The Jordan–Wigner solution of an XY model with three-spin terms on a square

Each site has a spin ½ with Pauli matrices X, Y, Z, and a string is a product of these. Enclose the lowest eigenvalue E₀ of
  (a) H = −X₁X₂ − X₂X₃ − X₃X₄ − X₁X₄ + Y₁Y₂ + Y₂Y₃ + Y₃Y₄ + Y₁Y₄ − 3X₁Z₂X₃ − 3X₂Z₃X₄ − 3X₁X₃Z₄ − 3Z₁X₂X₄
  (b) H = −X₁X₂ − 3X₂X₃ − 3X₃X₄ − X₁X₄ − 3Y₁Y₂ − 3Y₂Y₃ − 3Y₃Y₄ − 3Y₁Y₄ − 3X₁Z₂X₃ − X₂Z₃X₄ − 3X₁X₃Z₄ + Z₁X₂X₄

Bounds, including intermediate ones, are rounded outwards (lower ones down, upper ones up). Percentages come from the rounded numbers as printed.

(a) Let aⱼ = Z₁⋯Zⱼ₋₁Xⱼ and bⱼ = Z₁⋯Zⱼ₋₁Yⱼ, which all anticommute and square to 1. The parity Π = Z₁Z₂Z₃Z₄ commutes with H. Then X₁X₂ = ia₂b₁, X₂X₃ = ia₃b₂, X₃X₄ = ia₄b₃, X₁X₄ = −ia₁b₄Π, Y₁Y₂ = ia₁b₂, Y₂Y₃ = ia₂b₃, Y₃Y₄ = ia₃b₄, Y₁Y₄ = −ia₄b₁Π, X₁Z₂X₃ = ia₃b₁, X₂Z₃X₄ = ia₄b₂, X₁X₃Z₄ = −ia₁b₃Π, Z₁X₂X₄ = −ia₂b₄Π. So H = Σ Mⱼₖ iaⱼbₖ in each sector. Rotating the a's and the b's separately makes M diagonal, so the levels are Σ ±ε over its singular values ε. The level −Σε has Π = sign det M, and each change of a sign flips Π.

For Π = 1, M = [[0, 1, 3, 1], [−1, 0, 1, 3], [−3, −1, 0, 1], [−1, −3, −1, 0]] and MMᵀ = [[11, 6, 0, −6], [6, 11, 6, 0], [0, 6, 11, 6], [−6, 0, 6, 11]], with characteristic polynomial x⁴ − 44x³ + 582x² − 2156x + 2401 = (x² − 22x + 49)². Its roots x = ε² give
  ε² = 11 − 6√2, so 1.585 < ε < 1.586, twice
  ε² = 11 + 6√2, so 4.414 < ε < 4.415, twice
As det M = 49, no mode need be excited. The lowest level is at least −1.586 − 1.586 − 4.415 − 4.415 = −12.002 and at most −11.998.

For Π = −1, M = [[0, 1, −3, −1], [−1, 0, 1, −3], [−3, −1, 0, 1], [1, −3, −1, 0]] and MMᵀ = [[11, 0, −2, 0], [0, 11, 0, −2], [−2, 0, 11, 0], [0, −2, 0, 11]], with characteristic polynomial x⁴ − 44x³ + 718x² − 5148x + 13689 = (x − 13)²(x − 9)². Its roots x = ε² give
  ε² = 13, so ε = √13, twice
  ε² = 9, so ε = 3, twice
As det M = 117, the lowest mode must be excited. The lowest level is −3 − √13 − √13 + 3 = −2√13 ≈ −7.2111.

So −12.002 ≤ E₀ ≤ −11.998, and the ground state has Π = 1. The term-by-term bound, −20, is 67% deeper than this lower bound.

(b) For Π = 1, M = [[0, −3, 3, 1], [−1, 0, −3, −1], [−3, −3, 0, −3], [3, −1, −3, 0]] and MMᵀ = [[19, −10, 6, −6], [−10, 11, 6, 6], [6, 6, 27, −6], [−6, 6, −6, 19]], with characteristic polynomial x⁴ − 76x³ + 1822x² − 13852x + 9801. Its roots x = ε² give
  0.88 < ε < 0.89, where it goes from about 132 to −65
  3.63 < ε < 3.64, where it goes from about −104 to 166
  5.18 < ε < 5.19, where it goes from about 62 to −244
  5.92 < ε < 5.93, where it goes from about −668 to 60
As det M = 99, no mode need be excited. The lowest level is at least −0.89 − 3.64 − 5.19 − 5.93 = −15.65 and at most −15.610.

For Π = −1, M = [[0, −3, −3, −1], [−1, 0, −3, 1], [−3, −3, 0, −3], [−3, −1, −3, 0]] and MMᵀ = [[19, 8, 12, 12], [8, 11, 0, 12], [12, 0, 27, 12], [12, 12, 12, 19]], with characteristic polynomial x⁴ − 76x³ + 1462x² − 7084x + 81. Its roots x = ε² give
  0.1 < ε < 0.11, where it goes from about 10 to −4.5
  2.72 < ε < 2.73, where it goes from about −86 to 116
  4.39 < ε < 4.4, where it goes from about 510 to −91
  7.01 < ε < 7.02, where it goes from about −4887 to 3720
As det M = −9, no mode need be excited. The lowest level is at least −0.11 − 2.73 − 4.4 − 7.02 = −14.26 and at most −14.220.

So −15.650 ≤ E₀ ≤ −15.610, and the ground state has Π = 1. The term-by-term bound, −28, is 79% deeper than this lower bound.